Ising model on the ABC-stacked kagome lattice, with J₁, J₂, J₃, Y and h

The infinite ABC-stacked kagome lattice has sites (3,0,0), (1,1,0), (0,1,1), repeated with periods (2,0,1), (0,2,−1) and (−2,2,1), with metric R² = x² + xy + y² + 4z². Each site has a spin σ = ±1, and H = Σ J σᵢσⱼ + Σ Y σᵢσⱼσₖσₗ − Σ h σᵢ, counting each pair once, with couplings labelled by symmetry class. Y acts on every image of the tetrahedron (1,1,0), (−1,2,0), (0,3,0), (0,1,1) (2 per site).

class | R² | example | pairs per site
1 | 3 | (3,0,0) to (1,1,0) | 2
2 | 5 | (1,1,0) to (0,1,1) | 2
3 | 8 | (−2,1,0) to (0,1,1) | 2

Bound the ground-state energy per site, E₀, for (J₁, J₂, J₃, Y, h) = (3, 3, 1, −1, 1), (5, −3, −1, −3, 2) and (3, 3, 2, 2, 25).

With spatial averages M = ⟨σ⟩, C = ⟨σᵢσⱼ⟩ and U = ⟨σᵢσⱼσₖσₗ⟩, the energy per site is E = 2J₁C₁ + 2J₂C₂ + 2J₃C₃ + 2YU − hM. An inequality that holds in every state of a small cluster can be averaged over all the cluster's symmetry images. That makes it a linear constraint on these moments in any configuration, periodic or not. Below, a, b, c, … are the values on a cluster's sites, in order, and brackets give the classes of their pairs. Each step adds a constraint that the last optimum violates, and minimizes E again. The steps were picked from a wider search, with the final certificate known.

For (3, 3, 1, −1, 1), E = −M + 6C₁ + 6C₂ + 2C₃ − 2U. Term by term, E ≥ −17 at the moments (M, C₁, C₂, C₃, U) = (1, −1, −1, −1, 1).
On the pair a (−2,1,0), b (0,1,1) [in class 3], L₁ = ⟨(1−a)(1−b)⟩ = 1 − 2M + C₃ ≥ 0. It was −2 at the last optimum; now linear programming gives E ≥ −16 at (0, −1, −1, −1, 1).
On the triangle a (1,1,0), b (0,1,1), c (1,2,1) [bc in class 1; ab, ac in 2], ⟨(a+b+c)²⟩ = 3 + 2C₁ + 4C₂ ≥ 1, as the sum is odd, so L₂ = 1 + C₁ + 2C₂ ≥ 0. It was −2; now E ≥ −10 at (0, −1, 0, −1, 1).
On (2,−1,0), (3,0,0), (1,1,0) [all pairs in class 1], (a+b+c)² ≥ 1 gives L₃ = 1 + 3C₁ ≥ 0. It was −2; now E ≥ −8 at (0, −1/3, −1/3, −1, 1).
On (2,−1,0), (1,1,0), (0,1,1) [ab in 1; bc in 2; ac in 3], (a+b+c)² ≥ 1 gives L₄ = 1 + C₁ + C₂ + C₃ ≥ 0. It was −2/3; now E ≥ −7 at (1/3, −1/3, −1/3, −1/3, 1).
On the rectangle a (2,−1,0), b (1,1,0), c (1,−1,1), d (0,1,1) [ab, cd in 1; ac, bd in 2; ad, bc in 3], ⟨(a+b+c+d−1)²⟩ = 5 − 8M + 4C₁ + 4C₂ + 4C₃ ≥ 1, so L₅ = 1 − 2M + C₁ + C₂ + C₃ ≥ 0. It was −2/3; now E ≥ −20/3 at (0, −1/3, −1/3, −1/3, 1).
On a (1,1,0), b (−1,2,0), c (0,3,0), d (0,1,1), e (1,2,1), add these lines, whose means follow the arrows:
  de → C₁
  −(abcd + abce) → −2U
Over 2⁵ states the least sum is −1, so L₆ = 1 + C₁ − 2U ≥ 0. It was −4/3; now E ≥ −16/3 at (0, −1/3, −1/3, −1/3, 1/3).
The certificate is E + 16/3 = 2L₂ + (1/3)L₃ + (3/2)L₄ + (1/2)L₅ + L₆, in which no term is negative. From above, a search of periodic cells suggests σ = −1 only at (1,−2,0), (1,1,0), (1,−1,1), (1,0,2), (0,3,3), (0,1,4), with periods (−2,4,0), (2,0,−2), (4,0,2) (12-site cell). Per cell 16 of 24, 16 of 24 and 16 of 24 pairs are antiparallel, which matches the optimum, so E₀ = −16/3.
Relative to the ordering energy (a uniformly random configuration’s energy minus this one’s), 16/3, the gap went 219%, 200%, 88%, 50%, 31%, 25%, 0, and dropping one constraint reopens it to 50% (L₂), 13% (L₃), 19% (L₄), 6.3% (L₅) or 25% (L₆). For general couplings the multipliers are J₂ − J₃ on L₂, (2J₁ − J₂ − J₃ + Y)/3 on L₃, (4J₃ − h)/2 on L₄, h/2 on L₅ and −Y on L₆. Varying Y alone, the proof holds for −2 ≤ Y ≤ 0. Above 0 the structure is beaten by σ = −1 only at (1,1,0), (1,−1,1), (−1,0,1), (1,0,2), (0,3,3), (0,1,4), with periods (−2,4,0), (2,0,−2), (4,0,2) (12-site cell), with moments (0, −1/3, −1/3, −1/3, −1/3).

For (5, −3, −1, −3, 2), E = −2M + 10C₁ − 6C₂ − 2C₃ − 6U. With L₁ to L₆, E ≥ −46/3 at (1, −1/3, 1, 1, 1/3).
On (3,0,0), (1,1,0) [in class 1], L₇ = ⟨(1−a)(1−b)⟩ = 1 − 2M + C₁ ≥ 0. It was −4/3; now E ≥ −14 at (1/3, −1/3, 1, 1, 1/3).
On the sites of L₂, (b+c−a)² ≥ 1 gives L₈ = 1 + C₁ − 2C₂ ≥ 0. It was −4/3; now E ≥ −10 at (1/3, −1/3, 1/3, 1, 1/3).
On the sites of L₄, (a+b−c)² ≥ 1 gives L₉ = 1 + C₁ − C₂ − C₃ ≥ 0. It was −2/3; now E ≥ −26/3 at (1/3, −1/3, 1/3, 1/3, 1/3).
On the tetrahedron a (1,1,0), b (−1,2,0), c (0,3,0), d (0,1,1), add:
  −(a + b + c + d) → −4M
  ab + ac + bc → 3C₁
  −abcd → −U
Over 2⁴ states the least sum is −2, so L₁₀ = 2 − 4M + 3C₁ − U ≥ 0. It was −2/3; now E ≥ −25/3 at (1/6, −1/3, 1/3, 1/3, 1/3).
On the sites of L₁₀, add:
  −(c + d) → −2M
  ab + ac + bc → 3C₁
  −(ad + bd) → −2C₂
  −abcd → −U
Over 2⁴ states the least sum is −2, so L₁₁ = 2 − 2M + 3C₁ − 2C₂ − U ≥ 0. It was −1/3; now E ≥ −8 at (0, −1/3, 1/3, 1/3, 1/3).
The certificate is E + 8 = (1/2)L₃ + (5/2)L₆ + L₈ + 2L₉ + L₁₁. Take σ = −1 only at (1,1,0), (0,1,1), (1,2,1), (1,0,2), (1,1,3), (0,1,4), with periods (−2,4,0), (2,0,−2), (4,0,2) (12-site cell). Per cell 16 of 24, 8 of 24 and 8 of 24 pairs are antiparallel, which matches the optimum, so E₀ = −8.
Relative to the ordering energy, 8, the gap went 92%, 75%, 25%, 8.3%, 4.2%, 0, and dropping one constraint reopens it to 13% (L₃), 42% (L₆), 17% (L₈), 17% (L₉) or 4.2% (L₁₁). As U = 1/3 + (1/6)L₃ − (1/2)L₆, any configuration within ε of E₀ has 1/3 − (1/5)ε ≤ U ≤ 1/3 + (1/3)ε.

For (3, 3, 2, 2, 25), E = −25M + 6C₁ + 6C₂ + 4C₃ + 4U. With L₁ to L₁₁, E ≥ −25 at (1, 1, −1, 1, −1).
On (1,1,0), (0,1,1) [in class 2], L₁₂ = ⟨(1−a)(1−b)⟩ = 1 − 2M + C₂ ≥ 0. It was −2; now E ≥ −33/2 at (1/2, 0, 0, 0, −1).
On the sites of L₆, add:
  de → C₁
  abcd + abce → 2U
Over 2⁵ states the least sum is −1, so L₁₃ = 1 + C₁ + 2U ≥ 0. It was −1; now E ≥ −29/2 at (1/2, 0, 0, 0, −1/2).
On the octahedron a (1,1,0), b (−1,2,0), c (0,3,0), d (0,1,1), e (1,2,1), f (−1,3,1), add:
  −2(a + b + c + d + e + f) → −12M
  ab + ac + bc + de + df + ef → 6C₁
  3(abcd + abce + abcf + adef + bdef + cdef) → 18U
Over 2⁶ states the least sum is −12, so L₁₄ = 2 − 2M + C₁ + 3U ≥ 0. It was −1/2; now E ≥ −83/6 at (1/2, 0, 0, 0, −1/3).
The certificate is E + 83/6 = (9/4)L₁ + (7/4)L₅ + (35/12)L₇ + (17/4)L₁₂ + (4/3)L₁₄. Take σ = −1 only at (1,−2,0), (1,1,0), (−1,3,1), (1,0,2), (0,3,3), (0,1,4), with periods (0,4,−2), (−4,4,2), (6,0,0) (24-site cell). Per cell 24 of 48, 24 of 48 and 24 of 48 pairs are antiparallel, which matches the optimum, so E₀ = −83/6.
Relative to the ordering energy, 83/6, the gap went 81%, 19%, 4.8%, 0, and dropping one constraint reopens it to 33% (L₁), 8.4% (L₅), 2.5% (L₇), 61% (L₁₂) or 4.8% (L₁₄). The simpler choice of σ = −1 only at (0,1,1), with periods (2,2,0), (−2,4,0), (0,2,2) (6-site cell) has moments (2/3, 1/3, 1/3, 1/3, −1/3), so the certificate's nonzero term is L₅ = 2/3, and it lies (7/4)·(2/3) = 7/6 above the lower bound.

The searches whose results were kept took 1 s.